Weighted clusters for a compass-type model on the triangular lattice, K = (1, 1)

Spins 1/2 with Pauli matrices σ = (X, Y, Z) sit on the infinite triangular lattice. Its 2D cell has two sites (A1, A2), and A1(1,0) is A1 shifted by (1,0) cells. Each cell's six bonds form two symmetry classes:
class 1, K₁ = 1: x-bonds A1–A1(1,0), A2–A2(1,0) (making chains)
class 2, K₂ = 1: y-bonds A1–A2(1,0), A1–A2(1,−1); z-bonds A1–A2, A1–A2(0,−1) (making a connected net)
H = Σ K σᵞᵢσᵞⱼ counts each bond once. Here γ is the bond's own axis. Bound the ground-state energy per site, e.

Bounds are rounded outwards (lower ones down, upper ones up). Unless stated otherwise, gaps and percentages come from the printed numbers.

Let k₁, k₂ be the means of ⟨σᵞσᵞ⟩ over each class. Then e = k₁ + 2k₂. A symmetry that permutes the bonds' axes permutes X, Y and Z with them, by a rotation that includes time reversal if the permutation is odd. A site's half of its bonds splits by axis into anticommuting sums, with norms (1, 1, 1) at A1. Their squares add, so e ≥ −√(1² + 1² + 1²) ≥ −1.7321.

Any state bounds e from above. These repeat a unit along the given cell vectors, perhaps with commuting or disjoint gates on top, so that interval arithmetic can evaluate them on the infinite lattice.
optimized unit | repeated by | e ≤
two unentangled spins | (1,0) (0,1) | −1 + 10⁻⁶
two spins with 6 commuting gates exp(−iθSᶻSᶻ), one a bond, in local axes | (1,0) (0,1) | −1.2311
one 16-site cluster | (3,1) (2,−2) | −1.1861
one 16-site cluster joined by three 4-site gates | (4,0) (0,2) | −1.2420

For Anderson's cluster bound, spread one cell's total couplings, 2 for k₁ and 4 for k₂, over the matching terms in a cluster, to make an operator W. Averaged over its symmetry copies, ⟨W⟩ = 2e in the ground state, so e ≥ λ/2 for its lowest eigenvalue λ. The weights can be tuned, and other terms added with weights that cancel over equivalent places, since neither changes that average. These are six of 47 clusters tried with tuned weights, each the best trade-off of bound and simplicity in its size range, except V, picked as a weaker contrast:
I, a triangle with two of its nine neighbours: A1, A2, A2(1,0), A1(1,0), A1(−1,0)
II, A1 with its six neighbours: A1, A1(1,0), A1(−1,0), A2, A2(1,0), A2(0,−1), A2(1,−1)
III, a triangle with six of its nine neighbours: A1, A2, A2(1,0), A1(1,0), A1(−1,0), A2(0,−1), A2(1,−1), A2(−1,0), A2(2,0)
IV, a triangle with eight of its nine neighbours: A1, A2, A2(1,0), A1(1,0), A1(−1,0), A2(0,−1), A2(1,−1), A2(−1,0), A2(2,0), A1(1,1), A1(−1,1)
V, A1 with its six neighbours and four further sites: A1, A1(1,0), A1(−1,0), A2, A2(1,0), A2(0,−1), A2(1,−1), A1(0,1), A1(0,−1), A1(2,0), A1(−2,0)
VI, A1 with its six neighbours and six further sites: A1, A1(1,0), A1(−1,0), A2, A2(1,0), A2(0,−1), A2(1,−1), A1(0,1), A1(0,−1), A2(−1,0), A2(2,0), A2(−1,−1), A2(2,−1)

The table has certified lower bounds on e, with the number of free weights in brackets. The gap is from a row's best bound to the best trial state's energy, relative to that energy's magnitude, 1.2420.
cluster | sites | bonds by class | equal weights | tuned weights | added pair terms | added four-site terms | gap | seconds
I | 5 | 3+4 | −1.6185 | −1.5881 (2) | −1.5881 (6) | −1.5867 (12) | 28% | <0.1
II | 7 | 4+8 | −1.5546 | −1.4990 (2) | −1.4946 (7) | −1.4692 (19) | 18% | 0.2
III | 9 | 6+10 | −1.4950 | −1.4444 (7) | −1.4339 (35) | not run | 15% | 0.8
IV | 11 | 6+14 | −1.5058 | −1.4209 (9) | −1.4087 (58) | not run | 13% | 9
V | 11 | 6+12 | −1.6143 | −1.4695 (4) | −1.4174 (26) | not run | 14% | 4
VI | 13 | 8+16 | −1.5018 | −1.4100 (5) | −1.3824 (37) | not run | 11% | 48
On VI, tuned weights close 35% of the gap from −1.5018 and added pair terms 11%.

Number the sites of VI from 1 to 13. Each row's terms share its weight evenly.
for | terms | equal weight | mean in a ground state of that W | tuned weight
k₁ | 1–2, 1–3 | 0.5 | −0.320 | 0.97
k₁ | 4–5, 6–7 | 0.5 | −0.411 | 0.57
k₁ | 4–10, 5–11, 6–12, 7–13 | 1 | −0.497 | 0.46
k₂ | 1–4, 1–5, 1–6, 1–7 | 1 | −0.523 | 1.97
k₂ | 2–5, 2–7, 3–4, 3–6 | 1 | −0.305 | 1.27
k₂ | 2–11, 2–13, 3–10, 3–12 | 1 | −0.730 | 0.35
k₂ | 4–8, 5–8, 6–9, 7–9 | 1 | −0.583 | 0.41
Equal weights let k₂ be −0.730 on 2–11 but −0.305 on the equivalent 2–5. Tuning gives these two terms the weights 0.088 and 0.32, and both means become −0.490 in a mixture of the tuned W's lowest states. With these rounded weights, interval Cholesky factorization proves W ≥ −2.8200, so e ≥ −1.4100.

That optimum still tells apart operators that the lattice makes equivalent. Added terms equalize the sets (a), (b) and (c) in turn, each the best of up to four tried, using eight of the 32 further free weights.
set | added terms | mean just before its turn | weight
(a) | Y₁Y₈, Y₁Y₉, Z₁Z₈, Z₁Z₉ | 0.388 | −0.202
(a) | Y₄Y₆, Z₅Z₇ | 0.378 | −0.125
(a) | Y₅Y₇, Z₄Z₆ | 0.500 | 0.262
(a) | Y₁₀Y₁₂, Z₁₁Z₁₃ | 0.223 | −0.043
(a) | Y₁₁Y₁₃, Z₁₀Z₁₂ | 0.695 | 0.108
(b) | Y₁Y₁₀, Y₁Y₁₂, Z₁Z₁₁, Z₁Z₁₃ | −0.192 | 0.094
(b) | Y₂Y₄, Y₂Y₆, Z₃Z₅, Z₃Z₇ | −0.203 | −0.02
(b) | Y₈Y₁₀, Y₉Y₁₂, Z₈Z₁₁, Z₉Z₁₃ | −0.315 | −0.074
(c) | X₁X₈, X₁X₉ | −0.017 | 0.015
(c) | X₄X₆, X₅X₇ | −0.051 | −0.036
(c) | X₁₀X₁₂, X₁₁X₁₃ | 0.002 | 0.021
The seven earlier weights are now 1.271, 0.4, 0.329, 2.264, 0.93, 0.6, 0.206. With this rounding, W ≥ −2.7666, so e ≥ −1.3833, a gain of 0.0267. With unrounded weights, the three steps bring 88.7%, 9.8% and 1.5% of the gain. The table's −1.3824 comes from a separate certificate, with all 37 free weights tuned to seven decimals.

The best lower bound is the table's entry for VI with added pair terms, whose certificate isn't printed. So −1.3824 ≤ e ≤ −1.2420, which is 0.2420 to 0.3824 below the unentangled state's −1. Diagonalizing 16 sites with periods (3,1) (2,−2) gives an uncertified −1.3055.
uncertified mean | optimum of cluster VI | best trial state | difference × coefficient in e
k₁ | −0.4769 | −0.2500 | 0.2269
k₂ | −0.4527 | −0.4960 | −0.0866
The last column adds up to 0.1403, which differs from cluster VI's gap of 0.1404 owing to rounding.

Retuning cluster IV, without added terms, at other values of K₂ gives these bounds, beside its uncertified means:
K₂ | e ≥ | k₁ | k₂
0.25 | −1.0190 | −0.98 | −0.08
0.5 | −1.0834 | −0.90 | −0.19
0.75 | −1.2130 | −0.70 | −0.34
1.25 | −1.6804 | −0.31 | −0.55
1.5 | −1.9616 | −0.24 | −0.57
2 | −2.5481 | −0.17 | −0.60
Used as a trial state at another K₂, the original ground state has energy e + (2k₂)(K₂ − 1), which can't be below that row's bound. Since e ≤ −1.2420, K₂ = 2 gives k₂ ≥ (−2.5481 + 1.2420)/2 ≥ −0.654 and K₂ = 0.5 gives k₂ ≤ (−1.0834 + 1.2420)/(−1) ≤ −0.158.